15 + 4 + 4 unequal charges on the sphere S² with the logarithmic repulsion −ln r

23 classical particles lie on the unit sphere in ℝ³: 15 of kind A with charge q = 1, 4 of kind B with charge q = 2 and 4 of kind C with charge q = 6. A pair at chord distance r has the energy qq′ times −ln r. Enclose the lowest total energy E₀.

Bounds are rounded outwards (lower ones down, upper ones up). Unless stated otherwise, gaps come from the printed bounds.

With t = x·y = 1 − r²/2, two unit charges have f(t) = −½ ln(2 − 2t). The zonal polynomials of S² are P₁ = t, P₂ = (3t² − 1)/2, P₃ = (5t³ − 3t)/2, P₄ = (35t⁴ − 30t² + 3)/8, … By the addition theorem, Σ_ij z_i z_j P_k(t_ij) ≥ 0 for any weights z.

First take z = q. Then any h = Σ c_k P_k ≤ f with c₁, c₂, … ≥ 0 gives E₀ ≥ [2209c₀ − 175h(1)]/2, as Σq = 47 and Σq² = 175. That is the Delsarte–Yudin problem for M = 2209/175 ≈ 12.623 equal particles. If their low multipoles vanished, a particle's partners would have Σ t^j = M⟨t^j⟩ − 1, with the uniform average ⟨t^j⟩, that is −1, 3.2076, −1, 1.5246, −1, 0.8033, … The best h of degree m touches f at the nodes t of their Gauss or Radau rule, with weights w, and proves 87.5 Σ w f. The table uses the unrounded t and w.
m | t (w) | f(t) | lower bound
1 | −0.086 (11.62) | −0.3878 | −394.5
2 | −1 (2.83), 0.208 (8.8) | −0.6931, −0.2301 | −348.6
3 | −0.635 (5.48), 0.403 (6.15) | −0.5924, −0.08854 | −331.5
4 | −1 (1.1), −0.429 (5.37), 0.466 (5.15) | −0.6931, −0.5250, −0.03250 | −328.1
5 | −0.925 (1.6), −0.377 (5.02), 0.474 (5) | −0.6741, −0.5067, −0.02497 | −327.9

A single h touches f at the same t for all pairs, whatever their charges. Instead give pairs of the kinds a and b their own h_ab = c_ab + Σ G_k[a, b] P_k ≤ f. If the matrices G_k are positive semidefinite, each multipole term T_k = ½ Σ_ij q_i q_j G_k[a_i, a_j] P_k(t_ij) is nonnegative, and E is a constant plus Σ_pairs qq′(f − h_ab) + Σ T_k. A certificate of degree 3, checked in interval arithmetic, is
h_AA = −0.24588 + 0.6536 P₁ + 0.2631 P₂ + 0.1266 P₃
h_AB = −0.24525 + 0.6436 P₁ + 0.2527 P₂ + 0.1101 P₃
h_AC = −0.25121 + 0.602 P₁ + 0.2046 P₂ + 0.0628 P₃
h_BB = −0.24555 + 0.6338 P₁ + 0.243 P₂ + 0.0959 P₃
h_BC = −0.25371 + 0.5928 P₁ + 0.1966 P₂ + 0.0546 P₃
h_CC = −0.26766 + 0.5545 P₁ + 0.1592 P₂ + 0.0312 P₃
The G_k pass an exact positivity test, with determinants 7.4×10⁻¹⁰, 5.0×10⁻⁹, 8.8×10⁻¹⁰. The constant is qq′c_ab for each pair, less ½q² Σ_k G_k[a, a] for each particle:
E₀ ≥ 105 × (−0.24588) + 120 × (−0.24525) + 360 × (−0.25121) + 24 × (−0.24555) + 192 × (−0.25371) + 216 × (−0.26766) − 7.5 × 1.0433 − 8 × 0.9727 − 72 × 0.7449 = −327.34223.

Semidefinite programs give the best certificates. The middle columns are the dual optimum's nearest shell with at least 0.05 partners, as t (partners), and are uncertified.
degree | A around A | A around B | A around C | B around B | B around C | C around C | lower bound | seconds
1 | 0.039 (14) | 0.017 (15) | −0.078 (15) | −0.004 (3) | −0.102 (4) | −0.21 (3) | −393.0 | 0.1
2 | 0.381 (11.7) | 0.351 (11.41) | 0.212 (10.47) | 0.32 (2.97) | 0.176 (2.75) | 0.009 (2.67) | −346.2 | 0.2
3 | 0.621 (8.83) | 0.585 (6.9) | 0.388 (7.07) | 0.547 (2.04) | 0.344 (2.22) | 0.122 (2.15) | −327.30 | 0.2
5 | 0.783 (5.6) | 0.732 (3.13) | 0.449 (6.66) | 0.678 (2.38) | 0.394 (1.77) | 0.104 (2.15) | −320.15 | 0.3
8 | 0.847 (3.2) | 0.771 (3.35) | 0.546 (4.61) | 0.69 (0.97) | 0.442 (1.78) | 0.152 (1.65) | −317.897 | 0.7
13 | 0.85 (2.37) | 0.783 (3.3) | 0.555 (5.67) | 0.703 (1.18) | 0.451 (1.34) | 0.157 (1.15) | −317.7576 | 1.1
22 | 0.851 (2.29) | 0.783 (3.36) | 0.554 (5.78) | 0.703 (0.81) | 0.451 (1.59) | 0.156 (0.93) | −317.7564 | 2.6

The best of 800 numerical descents (point group C1) has its nearest pairs in these ranges (up to four in a row).
pairs | t (partners) | energy of all such pairs
A around A | 0.88 to 0.77 (2.67), 0.69 to 0.49 (1.73), 0.42 to 0.37 (0.8), 0.26 to 0.09 (1.2) | −21.01288
A around B | 0.81 to 0.71 (2.75), 0.42 to 0.33 (2.25), 0.22 to 0.17 (1.5), 0.05 to 0.03 (0.5) | −33.23048
A around C | 0.58 to 0.51 (5), 0.11 to 0.02 (4), −0.14 to −0.19 (1), −0.36 to −0.46 (2.25) | −101.01532
B around B | 0.72 to 0.7 (1.5), 0.26 (0.5), −0.37 to −0.38 (1) | −1.60422
B around C | 0.45 to 0.43 (1.5), −0.03 to −0.04 (0.5), −0.19 to −0.2 (0.5), −0.49 to −0.54 (0.75) | −65.89636
C around C | 0.15 to 0.13 (1.5), −0.38 (0.5), −0.76 (0.5), −0.96 (0.5) | −94.92493
So −317.7564 ≤ E₀ ≤ −317.6841. Relative to the correlation energy (the 121.3 saved over random positions), the gap is 8.4% with a single h of degree 5, and with matrices 62% at degree 1, 24% at 2, 7.9% at 3, 2.0% at 5, 0.18% at 8, 0.061% at 13 and 0.060% at 22.

From unrounded values, the last gap comes from f − h on AA pairs (30%), f − h on AB pairs (11%), f − h on AC pairs (9%), T₁₀ (8%) and other terms, each no larger (42% in all). In the degree-22 certificate, the top eigenvectors of G₁, G₂, …, times the charges, weight a C 5.35, 4.16, 2.65, 1.07, −0.3, −1.2, −1.48 times as much as an A, against the charge ratio 6.